Concavity in a coupling for Rydberg atoms with blockade on a Möbius ladder of four rungs

The bonds ⟨ij⟩ are 1–2, 1–5, 1–8, 2–3, 2–6, 3–4, 3–7, 4–5, 4–8, 5–6, 6–7, 7–8. Each atom is 0 or 1 (excited, at energy δ), and bonded atoms are never both excited. Each allowed flip has amplitude −g. Bound the lowest eigenvalue E(δ) over the whole range given, and at its midpoint the ground-state mean O of dH/dδ, which is the number of excited sites.
  (a) g = 2; −3 ≤ δ ≤ 1
  (b) g = 1; −3 ≤ δ ≤ 1
  (c) g = 1; −9 ≤ δ ≤ −3

Bounds are rounded outwards (lower ones down, upper ones up). Percentages come from the rounded numbers as printed.

(a) No off-diagonal element is positive, so by Perron–Frobenius some ground state is nonnegative and has every symmetry. Up to the site permutations (1 2 3 4 5 6 7 8) and (1 3)(4 8)(5 7), the amplitudes (with their weights) are ψ₁ on 00000000 (1), ψ₂ on 10000000 (8), ψ₃ on 10100000 (8), ψ₄ on 10010000 (8), ψ₅ on 10100100 (8). The weight w counts the configurations that share an amplitude. H is symmetric for the squared norm Σ wψ², and ⟨H⟩ = Σ wψ(Hψ)/Σ wψ². On the amplitudes, H acts as
  (Hψ)₁ = −16ψ₂
  (Hψ)₂ = −2ψ₁ + δψ₂ − 4ψ₃ − 4ψ₄
  (Hψ)₃ = −4ψ₂ + 2δψ₃ − 2ψ₅
  (Hψ)₄ = −4ψ₂ + 2δψ₄ − 4ψ₅
  (Hψ)₅ = −2ψ₃ − 4ψ₄ + 3δψ₅

For any positive ψ, the lowest level is a weighted average of the entry-by-entry ratios Hψ/ψ, as the overlap of ψ with that nonnegative ground state shows. So the least ratio is a lower bound (Barta). Barta's bound at the two ends:
  at δ = −3, ψ = (36, 31, 27, 38, 43) gives Hψ = (−496, −425, −372, −524, −593) and E ≥ −593/43 ≥ −13.80
  at δ = 1, ψ = (34, 16, 8, 9, 5) gives Hψ = (−256, −120, −58, −66, −37) and E ≥ −128/17 ≥ −7.53
A minimum of linear functions is concave, so in between E lies above the chord through these bounds: E ≥ −9.0975 + 1.5675δ.

The trial state (10, 6, 4, 5, 4) gives
  E ≤ [−960 − 2688 − 1024 − 1600 − 896 + (288 + 256 + 400 + 384)δ]/(100 + 288 + 128 + 200 + 128) = (−7168 + 1328δ)/844,
so −10.665 ≤ E(−1) ≤ −10.06. The midpoint's ground state is a trial state at both ends, so E(midpoint ± s) ≤ E(midpoint) ± sO. Thus (−7.53 + 10.06)/2 ≤ O ≤ (−10.06 + 13.8)/2, or 1.265 ≤ O ≤ 1.870. Numerically (uncertified) E(−1) ≈ −10.070 and O ≈ 1.572, so the range is 38% of |O|.

(b) Now
  (Hψ)₁ = −8ψ₂
  (Hψ)₂ = −ψ₁ + δψ₂ − 2ψ₃ − 2ψ₄
  (Hψ)₃ = −2ψ₂ + 2δψ₃ − ψ₅
  (Hψ)₄ = −2ψ₂ + 2δψ₄ − 2ψ₅
  (Hψ)₅ = −ψ₃ − 2ψ₄ + 3δψ₅

Barta's bound at the two ends:
  at δ = −3, ψ = (4, 4, 5, 8, 14) gives Hψ = (−32, −42, −52, −84, −147) and E ≥ −21/2 = −10.5
  at δ = 1, ψ = (52, 21, 9, 10, 5) gives Hψ = (−168, −69, −29, −32, −14) and E ≥ −23/7 ≥ −3.29
The chord gives E ≥ −5.0925 + 1.8025δ.

The trial state (12, 9, 7, 9, 9) gives
  E ≤ [−864 − 3168 − 1512 − 2592 − 1800 + (648 + 784 + 1296 + 1944)δ]/(144 + 648 + 392 + 648 + 648) = (−9936 + 4672δ)/2480,
so −6.895 ≤ E(−1) ≤ −5.89. The ends then give (−3.29 + 5.89)/2 ≤ O ≤ (−5.89 + 10.5)/2, or 1.300 ≤ O ≤ 2.305. Numerically E(−1) ≈ −5.892 and O ≈ 1.855, so the range is 54% of |O|.

(c) Now
  (Hψ)₁ = −8ψ₂
  (Hψ)₂ = −ψ₁ + δψ₂ − 2ψ₃ − 2ψ₄
  (Hψ)₃ = −2ψ₂ + 2δψ₃ − ψ₅
  (Hψ)₄ = −2ψ₂ + 2δψ₄ − 2ψ₅
  (Hψ)₅ = −ψ₃ − 2ψ₄ + 3δψ₅

Barta's bound at the two ends:
  at δ = −9, ψ = (1, 3, 7, 13, 59) gives Hψ = (−24, −68, −191, −358, −1626) and E ≥ −1626/59 ≥ −27.56
  at δ = −3, ψ = (4, 4, 5, 8, 14) gives Hψ = (−32, −42, −52, −84, −147) and E ≥ −21/2 = −10.5
The chord gives E ≥ −1.973 + 2.843δ, with its left end kept and its slope rounded down.

The trial state (0, 1, 2, 4, 12) gives
  E ≤ [−96 − 224 − 832 − 960 + (8 + 64 + 256 + 3456)δ]/(8 + 32 + 128 + 1152) = (−2112 + 3784δ)/1320,
so −19.031 ≤ E(−6) ≤ −18.8. The ends then give (−10.5 + 18.8)/3 ≤ O ≤ (−18.8 + 27.56)/3, or 2.766 ≤ O ≤ 2.920. Numerically E(−6) ≈ −18.804 and O ≈ 2.875, so the range is 5.4% of |O|.